Which orbitals give the best lower bound from a few operators: two Be–H σ bonds and one empty orbital of beryllium dihydride with its H2–Be–H3 angle at 95°

Beryllium dihydride (BeH₂, SMILES [BeH2]), with its H2–Be–H3 angle set to 95°. Bond lengths in Å: Be–H2, Be–H3 1.28. We keep 4 electrons in 5 localized RHF/def2-SVP orbitals, and freeze the other 2. Filled in the mean field: 1 = σ(Be–H2), 2 = σ(Be–H3). Empty: 3 = sp(Be), 4 = σ*(Be–H2), 5 = σ*(Be–H3).

Let a_p and b_p remove an up and a down electron from orbital p, and E_pq = a_p†a_q + b_p†b_q. Then H = Σ h_pq E_pq + ½ Σ (pq|rs) (E_pq E_rs − δ_qr E_ps) is defined by these rounded integrals, with h_pq = h_qp and (pq|rs) = (qp|rs) = (rs|pq). Any others are set to zero. That can drop small repulsion integrals, apart from their mean field, which we add to h. With that and the rounding, this H is only a model of the active space. Energies are in millihartree.
h11 = −1573, h22 = −1573, h33 = −1091, h44 = −882, h55 = −882, h12 = −85, h13 = 63, h14 = 75, h15 = −38, h23 = 63, h24 = −38, h25 = 75, h34 = −68, h35 = −68, h45 = 45
(11|11) = 563, (11|22) = 287, (11|33) = 299, (11|44) = 513, (11|55) = 295, (22|22) = 563, (22|33) = 299, (22|44) = 295, (22|55) = 513, (33|33) = 410, (33|44) = 309, (33|55) = 309, (44|44) = 504, (44|55) = 301, (55|55) = 504
(12|12) = 6, (13|13) = 20, (14|14) = 123, (15|15) = 11, (23|23) = 20, (24|24) = 11, (25|25) = 123, (34|34) = 21, (35|35) = 21, (45|45) = 15
(11|12) = 7, (11|13) = −20, (11|14) = −108, (11|23) = −25, (11|24) = 19, (11|25) = 20, (11|34) = 19, (11|35) = −33, (11|45) = 20, (22|12) = 7, (22|13) = −25, (22|14) = 20, (22|15) = 19, (22|23) = −20, (22|25) = −108, (22|34) = −33, (22|35) = 19, (22|45) = 20, (33|13) = 19, (33|14) = 34, (33|15) = −9, (33|23) = 19, (33|24) = −9, (33|25) = 34, (33|34) = 3, (33|35) = 3, (33|45) = −17, (44|12) = 4, (44|13) = −13, (44|14) = −109, (44|15) = −4, (44|23) = −16, (44|24) = 15, (44|25) = 21, (44|34) = 15, (44|35) = −23, (44|45) = 17, (55|12) = 4, (55|13) = −16, (55|14) = 21, (55|15) = 15, (55|23) = −13, (55|24) = −4, (55|25) = −109, (55|34) = −23, (55|35) = 15, (55|45) = 17
(12|13) = −7, (12|15) = 6, (12|23) = −7, (12|24) = 6, (12|34) = −3, (12|35) = −3, (12|45) = 5, (13|14) = 19, (13|15) = −11, (13|23) = 7, (13|24) = −6, (13|25) = 6, (13|34) = 14, (13|35) = −3, (13|45) = −10, (14|23) = 6, (14|24) = −7, (14|25) = 5, (14|35) = 2, (14|45) = −14, (15|23) = −6, (15|24) = 6, (15|25) = −7, (15|34) = −8, (15|45) = 9, (23|24) = −11, (23|25) = 19, (23|34) = −3, (23|35) = 14, (23|45) = −10, (24|35) = −8, (24|45) = 9, (25|34) = 2, (25|45) = −14, (34|35) = −13, (34|45) = −5, (35|45) = −5

E₀ is the lowest energy of this finite-basis H for 4 electrons with total spin 0. ⟨H⟩ is linear in the moments γ_pq = ⟨E_pq⟩ and Γ(pq|rs) = ⟨E_pq E_rs⟩ − δ_qr γ_ps, the spin-free one- and two-electron reduced density matrices (RDMs). As H is real, we can take the state to be real, with γ_pq = γ_qp and Γ(pq|rs) = Γ(rs|pq) = Γ(qp|sr). Minimizing ⟨H⟩ over all values of the moments that meet a chosen set of necessary conditions is a semidefinite program, and gives a lower bound (the variational 2-RDM method, or bootstrap).

Our operators are the excitations E_pq, the triplet excitations M_pq = √6 b_p†a_q, the singlet pairs S_pq = b_q a_p + b_p a_q, the triplet pairs T_pq = √6 a_q a_p, the hole pairs S† and T†, and c_p = √2 a_p and c†. The square roots only clear fractions. Averaging a state over all directions of its spin leaves γ and Γ unchanged, so we always do so, for trial states too. Then γ and Γ determine the averages of our operators' products. Normal ordering gives
⟨E_pq†E_rs⟩ = δ_pr γ_qs + Γ(qp|rs)
⟨M_pq†M_rs⟩ = 3δ_pr γ_qs − Γ(qp|rs) − 2Γ(qs|rp)
⟨T_pq†T_rs⟩ = Γ(pr|qs) − Γ(ps|qr)
For holes, add 2δ_pq w_rs + 2δ_rs w_pq − δ_ps w_rq − δ_rq w_ps to each Γ(pq|rs), where w = δ − γ.

The N-representability conditions that we impose are:
- Sum rules, two for the number of electrons and one for the total spin: Σ γ_pp = 4, Σ_r Γ(pq|rr) = 3γ_pq and Σ_r Γ(pr|rq) = 0.
- Box bounds: 0 ≤ γ_pp ≤ 2, 0 ≤ Γ(pp|qq) ≤ 4, and any other γ is within ±1 and Γ within ±2.
- ⟨A†A⟩ ≥ 0 for each single operator A above.
- The square O†O has ⟨O†O⟩ ≥ 0 for every real combination O of the operators in a chosen basis, so that their moment matrix ⟨A†B⟩ is positive semidefinite. It has a block for each type of operator, and the constant 1 counts as type E. Complete blocks give the P (S, T), Q (S†, T†) and G (E, M) conditions.

This H is small enough to diagonalize, so we do that first. To make a trial state, we take the main kets of the exact lowest state, and optimize and round their amplitudes. This trial state, which we don't normalize, gives an upper bound. In its kets, pq creates the singlet pair a_p†b_q† + a_q†b_p†, and pp creates a_p†b_p†.
ψ = 500|11 22⟩ − 49|11 55⟩ − 49|22 44⟩ − 19|11 35⟩ − 19|22 34⟩ − 16|11 33⟩ − 16|22 33⟩ + 11|11 23⟩ + 11|13 22⟩ + 6|13 24⟩ + 6|15 23⟩ − 5|12 44⟩ − 5|12 55⟩ + 5|44 55⟩ + 4|11 34⟩ + 4|22 35⟩ − 3|11 44⟩ + 3|11 45⟩ + 3|12 45⟩ + 3|22 45⟩ − 3|22 55⟩ + 2|33 44⟩ + 2|33 55⟩ + 2|34 55⟩ + 2|35 44⟩ − |13 45⟩ − |23 45⟩
Its energy is U ≈ −4059.973, and its correlation energy, counted from its first ket, is 30. The orbitals hold 1.97, 1.97, 0.01, 0.02 and 0.02 electrons, each rounded separately. By the gap we mean U minus the lower bound, and by a gain or loss a rise or fall of the lower bound. We also solve with complete blocks beforehand, and use that bound and E₀ to judge our progress and decide when to stop.

We start with these operators in the basis:
Complete blocks: S, S†
The bound is then −5104.

A complete block is the same condition in any orbitals, but a few operators are not, and nor are the box bounds. We add up to 21 operators in these orbitals, and then start again in delocalized orbitals that span the same space. To set that budget, we made a first run in each set of orbitals, not shown here. Each could go past 16 operators while its gap was still large, but had to stop once it had 28 or more. They added 28 and 21 respectively, and the first was cut off with its gap still large. We took the smallest number, but at least 16. At each step we look for single operators or small groups that would rule out the current minimizer, and shortlist them, mainly by cheap estimates that use ψ. We try each candidate by solving again, and keep the one that raises the bound most per operator. Those that we show or work through are picked afterwards: the winner, and a sample that favours large gains and violations. Choices are made before rounding, and ties or very near ties are broken arbitrarily. Gains, losses and computed bounds follow from the rounded gaps, so a very small gain or loss shows as zero. Moments, matrix entries, weights and other diagnostics are each rounded from unrounded values, so they can disagree in the last digits, or show as zero when small. Numbers are computed in floating point unless they are called proved. Proved bounds are rounded outwards, and the windows between them come from the printed numbers, as do percentages. By the minimizer we mean the optimal moments, taken near their analytic centre if they aren't unique.

In tables, O combines the new operators, and perhaps some already in the basis, so that its square has a negative average at the minimizer.

Steps 1 and 2, showing only what we keep:
step | gap | add | O | ⟨O†O⟩ | in ψ | gain
1 | 1044 | M15, M24, M33, M54 | M24 − M33 + 0.8 M15 + 0.8 M54 | −17 | 0.1 | 230
2 | 814 | M12, M13, M14 | M12 + M13 − M14 | −12 | 0.1 | 298

The dual solution is a certificate: it writes ⟨H⟩ as the bound plus nonnegative terms, such as weighted squares. A term's slack is its value in ψ, so the slacks add up to the gap and show where the bound, or ψ, falls short. In a tight certificate, an operator's square can therefore have a large weight only if the operator nearly annihilates ψ. A certificate's split into squares isn't unique, so squares that we quote in different places can come from different splits.

Step 3. The gap is 516. We try 26 candidates, and show 10.
The off-diagonal moments that lower the minimizer's energy most, relative to ψ, are Γ(22|34) = 2 (0.02 in ψ; coefficient −66 in ⟨H⟩, counting every term with this moment), Γ(13|22) = 2 (0.08 in ψ; coefficient −50 in ⟨H⟩) and Γ(35|44) = 2 (0.00 in ψ; coefficient −46 in ⟨H⟩).
add | O | ⟨O†O⟩ | in ψ | gain
E23, E25 | E23 − E25 | −3.9 | 0.01 | 70
M23 | M23 − 0.7 M15 − 0.7 M54 | −5.3 | 0.05 | 106
M31 | M24 + M54 − 0.7 M31 | −2.7 | 3.0 | 42
M32 | M15 − 0.8 M12 − 0.6 M32 | −2.7 | 2.1 | 59
M34 | M24 + M34 | −3.9 | 0.06 | 96
M43 | M15 − 0.9 M43 | −3.0 | 0.03 | 76
M53 | M53 + 0.8 M14 − 0.8 M24 | −5.4 | 0.08 | 70
M55 | M14 − M55 | −3.8 | 0.08 | 12
T23, T25 | T25 + 0.9 T23 | −6.8 | 0.01 | 71
T23†, T25† | T23† + T25† | −8.0 | 0.03 | 72
We keep M23, which moves an electron from sp(Be) to σ(Be–H3) and flips its spin. Since M23 takes an electron from the nearly empty sp(Be), it nearly annihilates ψ, and its square averages to only 0.016 there. The new certificate has M23 in the square of M23 − 0.5 M54 + 0.37 M14 + 0.17 M24 + …, with weight 24, and its cross terms with M23 supply −16 of the coefficient −66 of Γ(22|34) in ⟨H⟩.

Step 4. The gap is 410. We try 24 candidates, and show 12.
Terms with most slack, taking at most one from each block: 24(2 + Γ(14|53)) has 48; 20(2 − Γ(23|52)) has 41; 20(2 + Γ(14|35)) has 40.
(a) The minimizer has Γ(14|43) = 1.98 (0.00 in ψ; coefficient 0 in ⟨H⟩), γ33 = 0.31, γ44 = 0.11, Γ(11|33) = 0.25, Γ(13|31) = 0.15, Γ(13|44) = −2 and Γ(44|44) = 0.07. For O = M13 + M44,
⟨O†O⟩ = [3γ33 − 2Γ(11|33) − Γ(13|31)] + [3γ44 − 3Γ(44|44)] − 2[Γ(13|44) + 2Γ(14|43)] = 0.28 + 0.12 − 3.92 = −3.52, against 0.03 in ψ.
Adding M44 would constrain Γ(23|44) and Γ(13|44), whose box-bound terms have slack 12 + 12 = 24. It gains 26.
(b) The minimizer has Γ(14|55) = 2.00 (0.00 in ψ; coefficient 42 in ⟨H⟩), γ55 = 0.05, Γ(11|55) = 0.01, Γ(15|51) = 0.01, Γ(15|54) = −2, Γ(44|55) = 0.00 and Γ(45|54) = 0.00. For O = M15 + M45,
⟨O†O⟩ = [3γ55 − 2Γ(11|55) − Γ(15|51)] + [3γ55 − 2Γ(44|55) − Γ(45|54)] − 2[2Γ(14|55) + Γ(15|54)] = 0.12 + 0.15 − 4.00 = −3.73, against 0.07 in ψ.
Adding M45 would constrain Γ(14|53), Γ(24|53) and Γ(15|54), whose box-bound terms have slack 48 + 8 + 8 = 64. It gains 64.
(c) The minimizer has Γ(22|35) = −1.99 (0.00 in ψ; coefficient 38 in ⟨H⟩), γ35 = 0.06, Γ(22|33) = 0.34, Γ(22|55) = 0.00, Γ(23|32) = −0.02, Γ(23|52) = 2 and Γ(25|52) = 0.00. For O = M23 − M25,
⟨O†O⟩ = [3γ33 − 2Γ(22|33) − Γ(23|32)] + [3γ55 − 2Γ(22|55) − Γ(25|52)] − 2[3γ35 − 2Γ(22|35) − Γ(23|52)] = 0.27 + 0.15 − 4.32 = −3.90, against 0.03 in ψ.
Adding M25 would constrain Γ(23|52) and Γ(13|52), whose box-bound terms have slack 41 + 36 = 77. It gains 105.
Gains from other candidates: M11 → 7; M22, M25 and M35 → 206; M25, M35 and M44 → 197; M34 → 97; M35 → 89; M51 → 31; M53 → 68; T15 and T45 → 8; T23† and T25† → 71.
We keep M25, which moves an electron from σ*(Be–H3) to σ(Be–H3) and flips its spin. The operator M25 − 1.7 M23 takes an electron from the combination of orbitals φ5 − 1.7φ3 (where φ_p is orbital p), which holds only 0.008 electrons. So its square averages to only 0.015 in ψ, against 0.067 for M25 alone. The new certificate has M25 in the square of M25 − 0.72 M23 + 0.6 M54 + 0.36 M13 + …, with weight 25, and its cross terms with M25 supply 36 of the coefficient 38 of Γ(23|52) in ⟨H⟩.

Step 5. The gap is 305. We try 23 candidates.
Slack in each block or other part of the certificate, leaving out any that rounds to zero: box bounds 274, single operators 3, M 7, S 12, S† 9.
Off the diagonal, the energy is lowered most by Γ(13|22) = 2 (0.08 in ψ; coefficient −50 in ⟨H⟩), Γ(14|22) = −1.78 (0.00 in ψ; coefficient 40 in ⟨H⟩), Γ(23|44) = 2 (0.00 in ψ; coefficient −32 in ⟨H⟩) and Γ(23|54) = 2.00 (0.00 in ψ; coefficient −20 in ⟨H⟩).
As a check, we then solve for each operator not yet in block M, with these gains: M11 → 8; M21 → 25; M22 → 22; M31 → 85; M32 → 59; M34 → 30; M35 → 68; M41 → 20; M42 → 27; M43 → 79; M44 → 27; M45 → 66; M51 → 33; M52 → 21; M53 → 71; M55 → 22.
The best of these is also the best of our candidates. We keep M31, which moves an electron from σ(Be–H2) to sp(Be) and flips its spin.

Step 6. The gap is 220.3. We try 23 candidates, and show 11.
Slack by part: box bounds 132, single operators 4, M 51, S 19, S† 14.
Terms with most slack: the square of M24 + M54 − 0.93 M25 − 0.61 M31 + … with weight 20 has 45; 20(2 + Γ(25|34)) has 40; 13(2 − Γ(15|34)) has 26.
(a) The minimizer has Γ(15|34) = 2 (0.00 in ψ; coefficient −16 in ⟨H⟩), Γ(14|35) = −2 (0.00 in ψ; coefficient 4 in ⟨H⟩), Γ(11|33) = 0.13, Γ(13|31) = 0.13, Γ(44|55) = 0.00 and Γ(45|54) = 0.00. For O = T13 + T45,
⟨O†O⟩ = [Γ(11|33) − Γ(13|31)] + [Γ(44|55) − Γ(45|54)] + 2[Γ(14|35) − Γ(15|34)] = 0.00 + 0.00 − 8.00 = −8.00, against 0.02 in ψ.
Adding T13 and T45 would constrain Γ(15|34) and Γ(14|35), whose box-bound terms have slack 26 + 14 = 40. They gain 40.0.
(b) The minimizer has Γ(23|44) = 2 (0.00 in ψ; coefficient −32 in ⟨H⟩), γ44 = 0.15, Γ(22|44) = 0.07, Γ(24|42) = 0.01, Γ(24|43) = −1.93, Γ(33|44) = 0.28 and Γ(34|43) = −0.11. For O = M34 + 0.9 M24,
⟨O†O⟩ = [3γ44 − 2Γ(33|44) − Γ(34|43)] + 0.81[3γ44 − 2Γ(22|44) − Γ(24|42)] − 1.8[2Γ(23|44) + Γ(24|43)] = 0.00 + 0.24 − 3.73 = −3.49, against 0.06 in ψ.
Adding M34 would constrain Γ(23|44) and Γ(13|44), whose box-bound terms have slack 12 + 12 = 24. It gains 35.8.
(c) The minimizer has γ33 = 0.27, γ55 = 0.09, Γ(11|55) = 0.02 and Γ(15|51) = 0.02. For O = M15 − M43,
⟨O†O⟩ = [3γ55 − 2Γ(11|55) − Γ(15|51)] + [3γ33 − 2Γ(33|44) − Γ(34|43)] + 2[2Γ(14|35) + Γ(15|34)] = 0.21 + 0.36 − 4.00 = −3.43, against 0.03 in ψ.
Adding M43 would constrain Γ(25|34), Γ(15|34) and Γ(14|35), whose box-bound terms have slack 40 + 26 + 14 = 80. It gains 84.7.
Gains from other candidates: E25 and E43 → 37.3; M11 → 8.7; M35 → 33.9; M42 → 11.9; M45 → 30.3; M52 → 9.6; M53 → 73.7; T15 and T45 → 8.0.
We keep M43, which moves an electron from sp(Be) to σ*(Be–H2) and flips its spin. Since M43 takes an electron from the nearly empty sp(Be), it nearly annihilates ψ, and its square averages to only 0.029 there. The new certificate has M43 in the square of M54 − 0.99 M43 + 0.7 M12 + 0.62 M15 + …, with weight 16.

Steps 7 to 16, showing only what we keep:
step | gap | add | O | ⟨O†O⟩ | in ψ | gain
7 | 135.6 | M34 | M34 − 0.9 M14 | −3.4 | 0.11 | 36.0
8 | 99.6 | M32 | M12 − 0.9 M54 + 0.6 M32 | −2.4 | 2.1 | 24.8
9 | 74.8 | M45 | M15 + M45 | −3.6 | 0.07 | 25.6
10 | 49.2 | M41 | M25 − 0.3 M41 | −0.54 | 0.58 | 11.3
11 | 37.9 | M21 | M21 + 0.9 M23 | −0.69 | 0.10 | 6.5
12 | 31.4 | M52 | M25 − 0.6 M13 − 0.2 M52 + 0.1 M31 | −0.11 | 0.093 | 6.2
13 | 25.23 | M42 | M15 + 0.9 M13 − 0.6 M14 − 0.2 M32 − 0.2 M42 | −0.23 | 0.43 | 3.43
14 | 21.80 | M11 | M11 + 0.7 M23 + 0.6 M14 | −0.11 | 0.028 | 2.35
15 | 19.45 | M53 | M53 − 0.9 M21 − 0.8 M24 | −0.13 | 0.12 | 1.80
16 | 17.65 | M51 | M23 − 0.6 M25 − 0.1 M51 | −0.025 | 0.057 | 1.59

With 21 operators added, the bound is −4076.03 and the gap is 16.06.

The sum-of-squares certificate for the conditions that we chose, rounded to rational numbers and verified in exact arithmetic, proves E₀ ≥ −4076.04. These are some of its main squares:
weight | operator | slack
92 | M25 − 0.24 M24 − 0.22 M23 − 0.19 M21 + … | 2.5
91 | M14 − 0.3 M15 + 0.27 M11 − 0.19 M13 + … | 2.2
66 | S22† − 0.86 S25† − 0.32 S23† + 0.25 S24† + … | 0.3
The operator M23 − 0.6 M25 takes an electron from the combination of orbitals φ3 − 0.6φ5, which holds only 0.008 electrons. So its square averages to only 0.0054 in ψ, against 0.016 for M23 alone.

With the trial state, we have proved −4076.04 ≤ E₀ ≤ −4059.97, a window of 16.07, or 54% of ψ's correlation energy. Our earlier diagonalization gave E₀ ≈ −4060.10, so the lower bound is off by 15.94 and the upper by 0.13.

Now take delocalized orbitals. In terms of the first set of orbitals χ, they are:
1 = σ(Be–H2) + σ(Be–H3) ≈ 0.71χ1 + 0.71χ2
2 = σ(Be–H2) − σ(Be–H3) ≈ 0.71χ1 − 0.71χ2
3 = sp(Be) ≈ 0.98χ3 + 0.15χ4 + 0.15χ5
4 = σ*(Be–H2) − σ*(Be–H3) ≈ 0.71χ4 − 0.71χ5
5 = σ*(Be–H2) + σ*(Be–H3) ≈ −0.21χ3 + 0.69χ4 + 0.69χ5
The integrals are rounded afresh, so E₀ may change a little:
h11 = −1658, h22 = −1487, h33 = −1119, h44 = −929, h55 = −807, h13 = 96, h15 = 18, h24 = 113, h35 = −35
(11|11) = 444, (11|22) = 419, (11|33) = 299, (11|44) = 383, (11|55) = 434, (22|22) = 417, (22|33) = 302, (22|44) = 385, (22|55) = 411, (33|33) = 403, (33|44) = 329, (33|55) = 296, (44|44) = 383, (44|55) = 385, (55|55) = 448
(12|12) = 138, (13|13) = 31, (14|14) = 53, (15|15) = 62, (23|23) = 17, (24|24) = 79, (25|25) = 64, (34|34) = 49, (35|35) = 13, (45|45) = 87
(11|13) = −46, (11|15) = −19, (11|24) = −59, (11|35) = 14, (22|13) = −31, (22|15) = −36, (22|24) = −48, (22|35) = 18, (33|13) = 32, (33|15) = 14, (33|24) = 41, (33|35) = −17, (44|13) = −13, (44|15) = −32, (44|24) = −26, (44|35) = 14, (55|13) = −44, (55|15) = −30, (55|24) = −70, (55|35) = 18
(12|14) = −54, (12|23) = −12, (12|25) = −73, (12|34) = 59, (12|45) = 99, (13|15) = 13, (13|24) = 41, (13|35) = −6, (14|23) = 25, (14|25) = 52, (14|34) = −8, (14|45) = −55, (15|24) = 48, (15|35) = −17, (23|25) = 17, (23|34) = 11, (23|45) = −17, (24|35) = −17, (25|34) = −26, (25|45) = −69, (34|45) = 38

As before, we first diagonalize H, solve with complete blocks, and make a trial state:
ψ = 500|11 22⟩ − 37|11 44⟩ − 21|22 33⟩ − 20|11 33⟩ + 20|12 45⟩ − 20|22 44⟩ − 19|11 55⟩ + 17|12 34⟩ + 17|13 22⟩ − 17|22 55⟩ − 14|11 35⟩ − 8|13 24⟩ − 7|22 35⟩ + 4|33 44⟩ + 4|44 55⟩ + 3|35 44⟩ + 2|15 24⟩ + 2|24 33⟩
Its energy is U ≈ −4058.891, and its correlation energy, counted from its first ket, is 30. The orbitals hold 1.97, 1.97, 0.02, 0.03 and 0.01 electrons.

With the same starting basis, the bound is −5209.

Step 1. The gap is 1150. We try 22 candidates, and show 13.
Terms with most slack: 102(2 + Γ(12|45)) has 202; 94(2 + Γ(12|54)) has 186; 68(2 + Γ(12|34)) has 135.
(a) The minimizer has Γ(12|43) = −2 (−0.02 in ψ; coefficient 118 in ⟨H⟩) and Γ(12|25) = 2 (0.00 in ψ; coefficient −146 in ⟨H⟩). For A = E21, B = E43, C = E25 and D = E45,
⟨A†A⟩ = γ11 + Γ(12|21) = 0.01
⟨A†B⟩ = Γ(12|43) = −2, ⟨B†B⟩ = γ33 + Γ(34|43) = 0.01
⟨A†C⟩ = γ15 + Γ(12|25) = 2.03, ⟨B†C⟩ = Γ(25|34) = 2.00, ⟨C†C⟩ = γ55 + Γ(25|52) = 0.01
⟨A†D⟩ = Γ(12|45) = −2, ⟨B†D⟩ = γ35 + Γ(34|45) = −1.98, ⟨C†D⟩ = Γ(25|54) = 0.03, ⟨D†D⟩ = γ55 + Γ(45|54) = 0.00
So O = A + B − 0.8C + 0.8D has ⟨O†O⟩ = −17, against less than 0.1 in ψ.
Adding E21, E25, E43 and E45 would constrain Γ(12|45), Γ(12|43) and Γ(12|25), whose box-bound terms have slack 202 + 71 + 56 = 329. They gain 465.
(b) The minimizer has Γ(12|45) = −2 (−0.02 in ψ; coefficient 198 in ⟨H⟩), γ11 = 1.98, γ55 = 0.01, Γ(12|21) = −1.97 and Γ(45|54) = −0.01. For O = E21 + E45,
⟨O†O⟩ = [γ11 + Γ(12|21)] + [γ55 + Γ(45|54)] + 2Γ(12|45) = 0.01 + 0.00 − 4.00 = −3.99, against 0.03 in ψ.
Adding E21 and E45 would constrain Γ(12|45), whose box-bound term has slack 202. They gain 203.
(c) The minimizer has γ44 = 0.02, Γ(11|55) = 0.00, Γ(15|42) = 2.00, Γ(15|51) = 0.00, Γ(22|44) = 0.00 and Γ(24|42) = 0.00. For O = M15 − M24,
⟨O†O⟩ = [3γ55 − 2Γ(11|55) − Γ(15|51)] + [3γ44 − 2Γ(22|44) − Γ(24|42)] + 2[2Γ(12|45) + Γ(15|42)] = 0.03 + 0.06 − 4.00 = −3.91, against 0.01 in ψ.
Adding M15 and M24 would constrain Γ(12|45), whose box-bound term has slack 202. They gain 198.
Gains from other candidates: E12 and E54 → 202; E21 and E54 → 187; M12 and M54 → 200; T14 and T23 → 72; T14, T23 and T25 → 276; T15 and T24 → 188; T12† and T14† → 16; T12†, T14†, T23† and T25† → 346; T12†, T14† and T25† → 275; T14† and T25† → 203.
We keep E21, E25, E43 and E45.

Step 2. The gap is 685. We try 22 candidates, and show 10.
Terms with most slack: 94(2 + Γ(12|54)) has 186; 70(2 + Γ(24|33)) has 140.
(a) The minimizer has Γ(12|54) = −2 (−0.02 in ψ; coefficient 198 in ⟨H⟩), γ22 = 1.97, γ55 = 0.02, Γ(12|21) = −1.94 and Γ(45|54) = 0.01. For O = E12 + E45,
⟨O†O⟩ = [γ22 + Γ(12|21)] + [γ55 + Γ(45|54)] + 2Γ(12|54) = 0.03 + 0.03 − 4.00 = −3.94, against 0.02 in ψ.
Adding E12 would constrain Γ(12|54) and Γ(12|34), whose box-bound terms have slack 186 + 135 = 321. It gains 321.
(b) The minimizer has Γ(14|52) = 2.00 (0.01 in ψ; coefficient 104 in ⟨H⟩) and Γ(12|54) = −2 (−0.02 in ψ; coefficient 198 in ⟨H⟩). For A = T15† and B = T24†,
⟨A†A⟩ = 6 − 3γ11 − 3γ55 + Γ(11|55) − Γ(15|51) = 0.05
⟨A†B⟩ = Γ(12|54) − Γ(14|52) = −4.00, ⟨B†B⟩ = 6 − 3γ22 − 3γ44 + Γ(22|44) − Γ(24|42) = 0.08
So O = A + B has ⟨O†O⟩ = −7.9, against 0.06 in ψ.
Adding T15† and T24† would constrain Γ(12|54), whose box-bound term has slack 186. They gain 184.
(c) The minimizer has Γ(14|52) = 2.00 (0.01 in ψ; coefficient 104 in ⟨H⟩), γ44 = 0.03, Γ(14|41) = −0.01 and Γ(25|52) = 0. For O = E14 − E25,
⟨O†O⟩ = [γ44 + Γ(14|41)] + [γ55 + Γ(25|52)] − 2Γ(14|52) = 0.02 + 0.02 − 4.00 = −3.96, against less than 0.01 in ψ.
Adding E14 gains 187.
Gains from other candidates: E41 → 125; M12 and M45 → 185; M14 and M23 → 130; M14 and M25 → 181; T15 and T24 → 186; T15 and T35 → 33; T13† and T24† → 133.
We keep E12.

Step 3. The gap is 364. We try 22 candidates, and show 12.
Slack by part: box bounds 351, single operators 1, E 2, S 7, S† 3.
Terms with most slack: 70(2 + Γ(24|33)) has 140; 32(2 + Γ(13|24)) has 60.
(a) The minimizer has Γ(14|43) = 2 (0.00 in ψ; coefficient −16 in ⟨H⟩), γ44 = 0.03, Γ(14|41) = −0.02 and Γ(34|43) = 0.01. For O = E14 − E34,
⟨O†O⟩ = [γ44 + Γ(14|41)] + [γ44 + Γ(34|43)] − 2Γ(14|43) = 0.01 + 0.04 − 4.00 = −3.95, against 0.04 in ψ.
Adding E14 and E34 would constrain Γ(25|43) and Γ(14|43), whose box-bound terms have slack 36 + 20 = 56. They gain 230, and separately they gain 138 and 36.
(b) The minimizer has Γ(12|41) = −1.97 (0.01 in ψ; coefficient −108 in ⟨H⟩), γ22 = 1.96, γ24 = −0.01 and Γ(12|21) = −1.91. For O = E12 + E14,
⟨O†O⟩ = [γ22 + Γ(12|21)] + [γ44 + Γ(14|41)] + 2[γ24 + Γ(12|41)] = 0.05 + 0.01 − 3.96 = −3.90, against 0.05 in ψ.
Adding E14 gains 138.
(c) The minimizer has Γ(23|45) = −2.00 (0.00 in ψ; coefficient −34 in ⟨H⟩), γ55 = 0.02, Γ(23|32) = 0.00 and Γ(45|54) = 0.01. For O = E45 + 0.6 E32,
⟨O†O⟩ = [γ55 + Γ(45|54)] + 0.36[γ22 + Γ(23|32)] + 1.2Γ(23|45) = 0.03 + 0.71 − 2.40 = −1.66, against 0.72 in ψ.
Adding E32 gains 35.
Gains from other candidates: E23 → 111; E24 and E33 → 138; E34 → 36; E41 → 125; M23 and M43 → 99; M24 and M33 → 86; T13 and T35 → 12; T23 and T34 → 139; T23† and T34† → 94.
We keep E14. The new certificate has E14 in the square of E25 − 0.99 E14 − 0.97 E12 − 0.73 E43 + …, with weight 36, and its cross terms with E14 supply 70 of the coefficient 226 of γ24 in ⟨H⟩.

Step 4. The gap is 226.1. We try 22 candidates, and show 9.
Slack by part: box bounds 211, single operators 2, E 3, S 6, S† 4.
Terms with most slack: 32(2 + Γ(13|24)) has 60; 28(2 − Γ(14|43)) has 56; 18(2 − Γ(25|43)) has 36.
Off the diagonal, the energy is lowered most by Γ(14|45) = 1.97 (0.00 in ψ; coefficient −110 in ⟨H⟩), Γ(14|25) = −2 (−0.09 in ψ; coefficient 104 in ⟨H⟩) and Γ(13|55) = 2.00 (0.00 in ψ; coefficient −88 in ⟨H⟩).
add | O | ⟨O†O⟩ | in ψ | gain
E32 | E45 + 0.6 E32 | −1.7 | 0.72 | 82.0
E34 | E14 − E34 | −3.9 | 0.04 | 91.7
E41 | E25 + E41 − E43 | −6.2 | 1.7 | 76.1
E52 | E14 + 0.6 E52 | −1.7 | 0.61 | 46.8
M14, M25, M34 | M34 − 0.7 M14 − 0.7 M25 | −5.4 | 0.11 | 88.9
M23, M54 | M23 + M54 | −3.8 | 0.09 | 34.5
T14, T34 | T14 + T34 | −8.0 | 0.05 | 55.8
T24, T35 | T24 + T35 | −7.9 | 0.03 | 35.4
T12†, T34† | T12† + 0.5 T34† | −2.3 | 1.4 | 48.5
We keep E34.

Step 5. The gap is 134.4. We try 22 candidates.
As a check, we then solve for each operator not yet in block E, with these gains: the constant → 0.0; E11 → 0.0; E13 → 0.0; E15 → 0.0; E22 → 0.0; E23 → 31.4; E24 → 0.0; E31 → 0.0; E32 → 78.0; E33 → 0.0; E35 → 0.0; E41 → 26.9; E42 → 0.0; E44 → 0.0; E51 → 0.0; E52 → 15.2; E53 → 0.0; E54 → 12.5; E55 → 0.0.
The best of these is also the best of our candidates. We keep E32.

Step 6. The gap is 56.4. We try 22 candidates, and show 9.
Terms with most slack: 8.0(2 + Γ(14|25)) has 15; 6.0(2 + Γ(13|35)) has 12.
(a) The minimizer has Γ(15|44) = −1.97 (0.00 in ψ; coefficient −64 in ⟨H⟩), γ44 = 0.05, γ55 = 0.02, Γ(15|51) = 0.00 and Γ(44|44) = 0.03. For O = E15 + E44,
⟨O†O⟩ = [γ55 + Γ(15|51)] + [γ44 + Γ(44|44)] + 2Γ(15|44) = 0.02 + 0.08 − 3.94 = −3.84, against 0.05 in ψ.
Adding E15 and E44 gains 11.6, though neither helps alone.
(b) The minimizer has Γ(14|25) = −2 (−0.09 in ψ; coefficient 104 in ⟨H⟩) and Γ(15|24) = 1.76 (−0.06 in ψ; coefficient 96 in ⟨H⟩). For A = T12† and B = T45†,
⟨A†A⟩ = 6 − 3γ11 − 3γ22 + Γ(11|22) − Γ(12|21) = 0.10
⟨A†B⟩ = Γ(14|25) − Γ(15|24) = −3.76, ⟨B†B⟩ = 6 − 3γ44 − 3γ55 + Γ(44|55) − Γ(45|54) = 5.80
So O = A + 0.5B has ⟨O†O⟩ = −2.2, against 1.4 in ψ.
Adding T12† and T45† would constrain Γ(14|25), whose box-bound term has slack 15. They gain 11.9.
(c) The minimizer has Γ(14|25) = −2 (−0.09 in ψ; coefficient 104 in ⟨H⟩), γ11 = 1.93, Γ(14|41) = 0.00 and Γ(25|52) = 0. For O = E25 + 0.6 E41,
⟨O†O⟩ = [γ55 + Γ(25|52)] + 0.36[γ11 + Γ(14|41)] + 1.2Γ(14|25) = 0.02 + 0.69 − 2.40 = −1.69, against 0.61 in ψ.
Adding E41 would constrain Γ(14|25), whose box-bound term has slack 15. It gains 27.5.
Gains from other candidates: E23 → 2.3; M15 and M33 → 11.6; M15, M33 and M44 → 11.7; M15 and M42 → 12.9; T12, T14 and T45 → 24.9; T14 and T45 → 11.8.
We keep E41. To see why E25 and E41 go together, note that E25|12 45⟩ = −E41|11 22⟩ and E25|15 24⟩ = −E41|11 22⟩. In ψ, |12 45⟩, |15 24⟩ and |11 22⟩ have amplitudes 20, 2 and 500, so they cancel in E25 + 0.044 E41. Its square averages to 0.0045 in ψ, against 0.0083 for E25 alone. The new certificate has E41 in the square of E21 − 0.99 E25 + 0.74 E45 + 0.45 E43 − 0.11 E41 + …, with weight 38, and its cross terms with E41 supply −3.7 of the coefficient −16 of Γ(14|43) in ⟨H⟩.

Steps 7 to 13, showing only what we keep:
step | gap | add | O | ⟨O†O⟩ | in ψ | gain
7 | 28.89 | E13, E42, E55 | E13 − 0.8 E55 + 0.3 E42 | −0.76 | 0.13 | 9.55
8 | 19.34 | E24, E31 | E24 + 0.2 E31 | −0.075 | 0.049 | 6.52
9 | 12.82 | M34, M45, M54 | M45 + 0.9 M54 + 0.7 M34 | −0.15 | 0.014 | 4.13
10 | 8.69 | M12 | M12 + 0.7 M34 + 0.6 M54 | −0.049 | 0.061 | 1.55
11 | 7.14 | E33 | E24 + 0.6 E33 + 0.1 E31 + 0.1 E42 | −0.021 | 0.016 | 1.20
12 | 5.94 | E52 | E14 + 0.1 E52 | −0.010 | 0.010 | 0.62
13 | 5.32 | M21 | M12 + 0.9 M45 + 0.7 M21 + 0.6 M54 + 0.5 M34 | −0.034 | 0.015 | 0.38

With 21 operators added, the bound is −4063.83 and the gap is 4.94.

The sum-of-squares certificate for the conditions that we chose, rounded to rational numbers and verified in exact arithmetic, proves E₀ ≥ −4063.83. These are some of its main squares:
weight | operator | slack
317 | S45 − 0.19 S14 + 0.14 S34 − 0.11 S25 + … | 0.22
166 | S12† − 0.37 S25† − 0.27 S14† − 0.12 S23† + … | 0.29
130 | S55 + 0.54 S44 − 0.13 S24 + 0.09 S22 + … | 0.24
Note that S55|11 55⟩ = S22|11 22⟩. These kets have amplitudes −19 and 500 in ψ, so they cancel in S55 + 0.038 S22. Its square averages to 0.0047 in ψ, against 0.010 for S55 alone.

With the trial state, we have proved −4063.83 ≤ E₀ ≤ −4058.89, a window of 4.94, or 16% of ψ's correlation energy. Our earlier diagonalization gave E₀ ≈ −4059.01, so the lower bound is off by 4.82 and the upper by 0.12.

Each set of orbitals has its own trial state, and complete blocks would leave them gaps of 0.995 and 1.029. So to compare them, we give how far each gap is above that:
operators added, at most | localized orbitals | delocalized orbitals
0 | 1043 | 1149
4 | 813 | 684
8 | 409 | 55.4
13 | 73.8 | 18.31
17 | 24.23 | 7.66
21 | 15.06 | 3.91